A one-dimensional complex ABCD with contact forces

The real line holds one particle A of mass 4 and charge −1, one particle B of mass 4 and charge 1, one particle C of mass 5 and charge −1 and one particle D of mass 5 and charge 1. H = Σpᵢ²/2mᵢ + Σgᵢⱼδ(xᵢ − xⱼ) over six pairs (ħ = 1), with the charges' products g(AB) = −1, g(AC) = 1, g(AD) = −1, g(BC) = −1, g(BD) = 1 and g(CD) = −1. Is ABCD stable, and where is the bottom E of its spectrum?

Decimal bounds, including those on the margin of stability, are rounded outwards (lower ones down, upper ones up). Percentages come from the printed bounds.

A pair of reduced mass μ has the cusp exp(−κ|x|), with κ = −μg: κ(AB) = 1 × 2 = 2, κ(AC) = −1 × 20/9 = −20/9, κ(AD) = 1 × 20/9 = 20/9, κ(BC) = 1 × 20/9 = 20/9, κ(BD) = −1 × 20/9 = −20/9 and κ(CD) = 1 × 5/2 = 5/2. So AB is bound at −½ × 2 × 1 = −1, AD is bound at −½ × 20/9 × 1 = −10/9, BC is bound at −½ × 20/9 × 1 = −10/9 and CD is bound at −½ × 5/2 × 1 = −5/4.

Hall–Post: the internal kinetic energy is the sum of the pairs' relative ones with weights (mᵢ + mⱼ)/18, and each weight divides that pair's energy. Dropping the AC and BD repulsion leaves E ≥ −1/(4/9) − (10/9)/(1/2) − (10/9)/(1/2) − (5/4)/(5/9) = −161/18 ≥ −8.9445.

Barta: E is at least the least Hψ/ψ of any positive ψ. The product ψ of the six cusps cancels every δ, and decays in each gap at the rate a = Σκ of the pairs spanning it. With vᵢ = −∂ᵢ ln ψ/mᵢ, the twelve orderings up to reflection have
ordering | a | v | Hψ/ψ = −Σ½mv²
ABCD | 2, 0, 5/2 | −1/2, 1/2, −1/2, 1/2 | −9/4
ABDC | 2, 0, 5/2 | −1/2, 1/2, −1/2, 1/2 | −9/4
ACBD | 2, 161/18, 5/2 | −1/2, −25/18, 29/18, 1/2 | −401/36
ACDB | 2, 161/18, 2 | −1/2, −25/18, 25/18, 1/2 | −3449/324
ADBC | 2, 1/18, 5/2 | −1/2, 7/18, −11/18, 1/2 | −9/4
ADCB | 2, 1/18, 2 | −1/2, 7/18, −7/18, 1/2 | −569/324
BACD | 2, 0, 5/2 | −1/2, 1/2, −1/2, 1/2 | −9/4
BADC | 2, 0, 5/2 | −1/2, 1/2, −1/2, 1/2 | −9/4
BCAD | 2, 1/18, 5/2 | −1/2, 7/18, −11/18, 1/2 | −9/4
BDAC | 2, 161/18, 5/2 | −1/2, −25/18, 29/18, 1/2 | −401/36
CABD | 5/2, 161/18, 5/2 | −1/2, −29/18, 29/18, 1/2 | −3769/324
CBAD | 5/2, 1/18, 5/2 | −1/2, 11/18, −11/18, 1/2 | −889/324
The least value, in CABD, proves E ≥ −3769/324 ≥ −11.6328. The rate between AB and CD is 0, so ψ is not normalizable and is no trial state.

The v need not be a gradient. Squaring ∂ᵢ + mᵢvᵢ proves E ≥ −max Σ½mv² whenever the separation speeds of two neighbours, before and after their exchange, add up to at least −2g: 2 for AB, −2 for AC, 2 for AD, 2 for BC, −2 for BD and 2 for CD. The optimum rounds to this, with v reversed and negated in mirror images.
ordering | v | Σ½mv²
ABCD | −0.91, −0.18, 0.04, 0.84 | 3.489
ABDC | −0.76, 0.51, −0.5, 0.7 | 3.5254
ACBD | 0, −0.79, 0.99, 0 | 3.52045
ACDB | 0, −0.84, 0.84, 0 | 3.528
ADBC | −0.81, 0.42, −0.57, 0.67 | 3.52525
ADCB | −0.92, −0.16, 0.16, 0.92 | 3.5136
BACD | −0.76, 0.51, −0.5, 0.7 | 3.5254
BADC | −0.91, −0.18, 0.04, 0.84 | 3.489
BCAD | −0.81, 0.42, −0.57, 0.67 | 3.52525
BDAC | 0, −0.79, 0.99, 0 | 3.52045
CABD | 0, −0.94, 0.93, −0.01 | 3.49725
CBAD | −0.84, −0.07, 0.06, 0.83 | 3.50325
In BACD, for instance, BA has 1.27 + 0.73 = 2 with ABCD, AC has −1.01 − 0.99 = −2 with BCAD and CD has 1.2 + 0.8 = 2 with BADC. Hence E ≥ −3.528.

For an upper bound, let the rate in a gap depend freely on the two groups that it separates: a = 2.8 for A–BCD, 2.8 for B–ACD, 3.2 for C–ABD, 3.2 for D–ABC, 1.8 for AB–CD, 7.5 for AC–BD and 1.9 for AD–BC.
ordering | probability, rounded to sum to 1 | v | Σ½mv² | contacts Σga
ABCD | 0.1140 | −0.7, 0.25, −0.28, 0.64 | 2.325 | −2.8 − 1.8 − 3.2 = −7.8
ABDC | 0.1140 | −0.7, 0.25, −0.28, 0.64 | 2.325 | −2.8 + 1.8 − 3.2 = −4.2
ACBD | 0.0274 | −0.7, −0.94, 1.075, 0.64 | 6.524 | 2.8 − 7.5 + 3.2 = −1.5
ACDB | 0.0313 | −0.7, −0.94, 0.94, 0.7 | 6.378 | 2.8 − 7.5 + 2.8 = −1.9
ADBC | 0.1080 | −0.7, 0.18, −0.325, 0.64 | 2.296 | −2.8 + 1.9 − 3.2 = −4.1
ADCB | 0.1235 | −0.7, 0.18, −0.18, 0.7 | 2.122 | −2.8 − 1.9 − 2.8 = −7.5
BACD | 0.1140 | −0.7, 0.25, −0.28, 0.64 | 2.325 | −2.8 + 1.8 − 3.2 = −4.2
BADC | 0.1140 | −0.7, 0.25, −0.28, 0.64 | 2.325 | −2.8 − 1.8 − 3.2 = −7.8
BCAD | 0.1080 | −0.7, 0.18, −0.325, 0.64 | 2.296 | −2.8 + 1.9 − 3.2 = −4.1
BDAC | 0.0274 | −0.7, −0.94, 1.075, 0.64 | 6.524 | 2.8 − 7.5 + 3.2 = −1.5
CABD | 0.0239 | −0.64, −1.075, 1.075, 0.64 | 6.671 | 3.2 − 7.5 + 3.2 = −1.1
CBAD | 0.0945 | −0.64, 0.325, −0.325, 0.64 | 2.471 | −3.2 − 1.9 − 3.2 = −8.3
The unrounded entries give E ≤ −2.7321, and sums of 3, 8 and 24 such functions give −2.7705, −2.8452 and −2.8833 (1.3 s).

Against E ≤ −2.8833, relative gaps are 210% for Hall–Post, 303% for Barta and 22% for the unrounded v, whose bound is −3.5144 (30 ms). Dropping the AC repulsion lowers that to −4.387. Dropping the BD repulsion lowers that to −4.387. Uncertified, the optimum's multipliers (and the trial state) give probability 0.080 (0.124) to ADCB, 0.078 (0.115) to BADC and 0.078 (0.114) to ABCD, the trial state's three likeliest orderings, while ⟨δ⟩ is 1.73 (1.65) for AB, 0.19 (0.70) for AC, 1.83 (1.77) for AD, 1.83 (1.76) for BC, 0.19 (0.70) for BD and 2.02 (1.98) for CD.

The same bound on the fragments gives thresholds of −9/4 for AB + CD, −20/9 for AD + BC, at least −2.0600 for A + BCD, at least −2.0600 for B + ACD, at least −1.9113 for C + ABD, at least −1.9113 for D + ABC and 0 for AC + BD. So ABCD is stable, by at least 0.6333 and at most 1.2644, against AB + CD.